Contact wells on a network of wires

(a) A network has the vertices A, B, C, wires of lengths AB = 1 and AC = 1, and one infinite lead at A, one infinite lead at B and one infinite lead at C. A continuous ψ on it has the energy ∫ψ′² − Σgᵢψ(i)², with g = (2, 1/2, 1/2) at the vertices. Enclose the lowest energy E₀.
(b) As in (a), with g = (2, 1/2, 1).
(c) As in (a), with g = (2, 1/2, 2).

Bounds are rounded outwards (lower ones down, upper ones up). Gaps and percentages come from the rounded numbers as printed.

(a) At fixed values v on the wells, the least ∫(ψ′² + κ²ψ²) is κv·Mv. A stretch of length L adds coth κL to M's diagonal at both ends and −1/sinh κL between them, and a half-line adds 1. So E₀ ≥ −κ² exactly when κM − diag g ≥ 0, and as no off-diagonal entry is positive it is enough that κ(Mv)ᵢ ≥ gᵢvᵢ for one positive v. Rational e^κ makes M rational.

κ = ln 3 gives (coth, 1/sinh) = (5/4, 3/4) for L = 1. With v = (1, 1, 1),
  2 ln 3 ≥ 2, as (Mv)₁ = 7/2 − 3/4 − 3/4 = 2
  (3/2) ln 3 ≥ 1/2, as (Mv)₂ = −3/4 + 9/4 = 3/2
  (3/2) ln 3 ≥ 1/2, as (Mv)₃ = −3/4 + 9/4 = 3/2
so E₀ ≥ −ln²3 > −1.207.

κ = ln(11/5) gives (coth, 1/sinh) = (73/48, 55/48) for L = 1. With v = (8, 5, 5),
  (167/8) ln(11/5) ≥ 16, as (Mv)₁ = 97/3 − 275/48 − 275/48 = 167/8
  (55/16) ln(11/5) ≥ 5/2, as (Mv)₂ = −55/6 + 605/48 = 55/16
  (55/16) ln(11/5) ≥ 5/2, as (Mv)₃ = −55/6 + 605/48 = 55/16
so E₀ ≥ −ln²(11/5) > −0.622.

κ = ln 2 gives (coth, 1/sinh) = (5/3, 4/3) for L = 1. Then v = (2, 1, 1) has Mv = (6, 0, 0), and κv·Mv = (12) ln 2 < 8 + 1/2 + 1/2 = Σgv². So E₀ ≤ −ln²2 < −0.480.

So −0.622 ≤ E₀ ≤ −0.480, a gap of 24% of |E₀|. Numerically (uncertified) E₀ ≈ −0.5836. On the same scale the lower bounds −1.207 and −0.622 miss it by 107% and 6.6%, and the upper by 18%.

(b) κ = ln 3 gives (coth, 1/sinh) = (5/4, 3/4) for L = 1. With v = (1, 1, 1),
  2 ln 3 ≥ 2, as (Mv)₁ = 7/2 − 3/4 − 3/4 = 2
  (3/2) ln 3 ≥ 1/2, as (Mv)₂ = −3/4 + 9/4 = 3/2
  (3/2) ln 3 ≥ 1, as (Mv)₃ = −3/4 + 9/4 = 3/2
so E₀ ≥ −ln²3 > −1.207.

κ = ln(7/3) gives (coth, 1/sinh) = (29/20, 21/20) for L = 1. With v = (7, 4, 6),
  (84/5) ln(7/3) ≥ 14, as (Mv)₁ = 273/10 − 21/5 − 63/10 = 84/5
  (49/20) ln(7/3) ≥ 2, as (Mv)₂ = −147/20 + 49/5 = 49/20
  (147/20) ln(7/3) ≥ 6, as (Mv)₃ = −147/20 + 147/10 = 147/20
so E₀ ≥ −ln²(7/3) > −0.718.

κ = ln(9/4) gives (coth, 1/sinh) = (97/65, 72/65) for L = 1. Then v = (2, 1, 2) has Mv = (302/65, 18/65, 36/13), and κv·Mv = (604/65 + 18/65 + 72/13) ln(9/4) < 8 + 1/2 + 4 = Σgv². So E₀ ≤ −ln²(9/4) < −0.657.

So −0.718 ≤ E₀ ≤ −0.657, a gap of 8.8% of |E₀|. Numerically (uncertified) E₀ ≈ −0.6916. On the same scale the lower bounds −1.207 and −0.718 miss it by 75% and 3.8%, and the upper by 5.0%.

(c) κ = ln 4 gives (coth, 1/sinh) = (17/15, 8/15) for L = 1. With v = (1, 1, 1),
  (11/5) ln 4 ≥ 2, as (Mv)₁ = 49/15 − 8/15 − 8/15 = 11/5
  (8/5) ln 4 ≥ 1/2, as (Mv)₂ = −8/15 + 32/15 = 8/5
  (8/5) ln 4 ≥ 2, as (Mv)₃ = −8/15 + 32/15 = 8/5
so E₀ ≥ −ln²4 > −1.922.

κ = ln 3 gives (coth, 1/sinh) = (5/4, 3/4) for L = 1. With v = (9, 4, 16),
  (33/2) ln 3 ≥ 18, as (Mv)₁ = 63/2 − 3 − 12 = 33/2
  (9/4) ln 3 ≥ 2, as (Mv)₂ = −27/4 + 9 = 9/4
  (117/4) ln 3 ≥ 32, as (Mv)₃ = −27/4 + 36 = 117/4
so E₀ ≥ −ln²3 > −1.207.

κ = ln(11/4) gives (coth, 1/sinh) = (137/105, 88/105) for L = 1. Then v = (1, 0, 2) has Mv = (29/15, −88/105, 132/35), and κv·Mv = (29/15 + 264/35) ln(11/4) < 2 + 8 = Σgv². So E₀ ≤ −ln²(11/4) < −1.023.

So −1.207 ≤ E₀ ≤ −1.023, a gap of 15% of |E₀|. Numerically (uncertified) E₀ ≈ −1.1916. On the same scale the lower bounds −1.922 and −1.207 miss it by 61% and 1.3%, and the upper by 14%.